Effective mass along ∇x from the ground state's density, in a square lattice with plane group p4gm

In the infinite continuum, H = −∇² + (∇²√ρ)/√ρ has ground state √ρ, where

ρ = 1 − 0.5 C₁
C₁ = sin 2x sin y − sin x sin 2y

For small k along ∇x the lowest band is φ|k|². Bound φ = m/m*, which is also a mean-field condensate's superfluid fraction at this density.

Bounds are rounded outwards (lower ones down, upper ones up). Percentages come from the printed numbers.

For periodic u, the state √ρ exp(iκ(x + u)) has energy κ²J, where J = ⟨ρ|∇(x + u)|²⟩ is a mean over the cell. The best u is exact to order κ², so φ = min J. Subdividing the cell proves 0.23 ≤ ρ ≤ 1.77, so φ ≥ 0.23. By Cauchy–Schwarz, any conserved current also gives a lower bound. A uniform one gives φ ≥ 1/⟨1/ρ⟩ ≥ 0.83, and straight streamlines (Leggett) the mean of each line's harmonic mean, φ ≥ 0.84. At fixed x, ρ averages to 1, so no u(x) improves on φ ≤ 1.

Any u has a residual r = ∇·ρ∇(x + u), and correcting it would lower J by exactly ⟨r (−∇·ρ∇)⁻¹ r⟩. Replacing ρ there by its extremes puts the minimum between J − R/0.23 and J − R/1.77, where R = ⟨r (−∇²)⁻¹ r⟩. These ten waves are needed, with −∇²f = tf:

wave | t | mean square
f₁ = cos 2x sin y | 5 | 1/4
f₂ = cos x sin 2y | 5 | 1/4
f₃ = sin x cos y | 2 | 1/4
f₄ = sin 2x | 4 | 1/2
f₅ = sin 3x cos y | 10 | 1/4
f₆ = sin x cos 3y | 10 | 1/4
f₇ = sin 4x | 16 | 1/2
f₈ = sin 3x cos 3y | 18 | 1/4
f₉ = sin 4x cos 2y | 20 | 1/4
f₁₀ = sin 2x cos 4y | 20 | 1/4

∇x·∇C₁ = 2 f₁ − f₂. So u = 0 has r = −f₁ + 0.5 f₂ and R = 1²×(1/4)/5 + 0.5²×(1/4)/5 ≈ 0.06250, giving 0.728 ≤ φ ≤ 0.965, which gains nothing from below. Next vary u in f₁ and f₂.

−∇·(C₁∇f₁) = (1/4) f₃ − (5/4) f₅ − (5/4) f₆ + 2 f₇ + (9/4) f₈ − (5/2) f₉
−∇·(C₁∇f₂) = (1/4) f₃ − (1/2) f₄ + (5/4) f₅ − (5/4) f₆ − (9/4) f₈ + (5/2) f₁₀

With coefficients c₁ and c₂, J = 1 + 0.5 c₁ − 0.25 c₂ + 1.25 c₁² + 1.25 c₂². Near its minimum, u = −0.2 f₁ + 0.1 f₂ has J ≈ 0.9375 and
r = −0.0125 f₃ − 0.025 f₄ + 0.1875 f₅ + 0.0625 f₆ − 0.2 f₇ − 0.3375 f₈ + 0.25 f₉ + 0.125 f₁₀.
Then R ≈ 0.00488 (its largest parts being 32% from f₈, 26% from f₇ and 18% from f₅), so 0.916 ≤ φ ≤ 0.935. The best u has the symmetry of ∇x·∇ρ, and all such waves up to a cutoff give:

symmetrized waves in u | J ≤ | φ ≥ | φ ≤ | width/(1 − φ) | time
5 with t ≤ 5 | 0.938 | 0.916 | 0.935 | 28% | 0.9 ms
11 with t ≤ 13 | 0.937 | 0.919 | 0.935 | 23% | 0.9 ms
25 with t ≤ 32 | 0.9317 | 0.9301 | 0.9315 | 2.0% | 0.9 ms
56 with t ≤ 72 | 0.931223 | 0.931141 | 0.931213 | 0.10% | 1 ms
124 with t ≤ 157 | 0.9311946 | 0.9311928 | 0.9311944 | 0.0023% | 3 ms

So 1.0738896 ≤ m*/m ≤ 1.0738915. Second order in ρ − 1 gives 1 − 0.06250, which is provably too high, by about 9.2% of 1 − φ.

Changing the modulation gives:

ρ | second order | certified φ
1 − 0.25 C₁ | 0.9844 | [0.9840, 0.9841]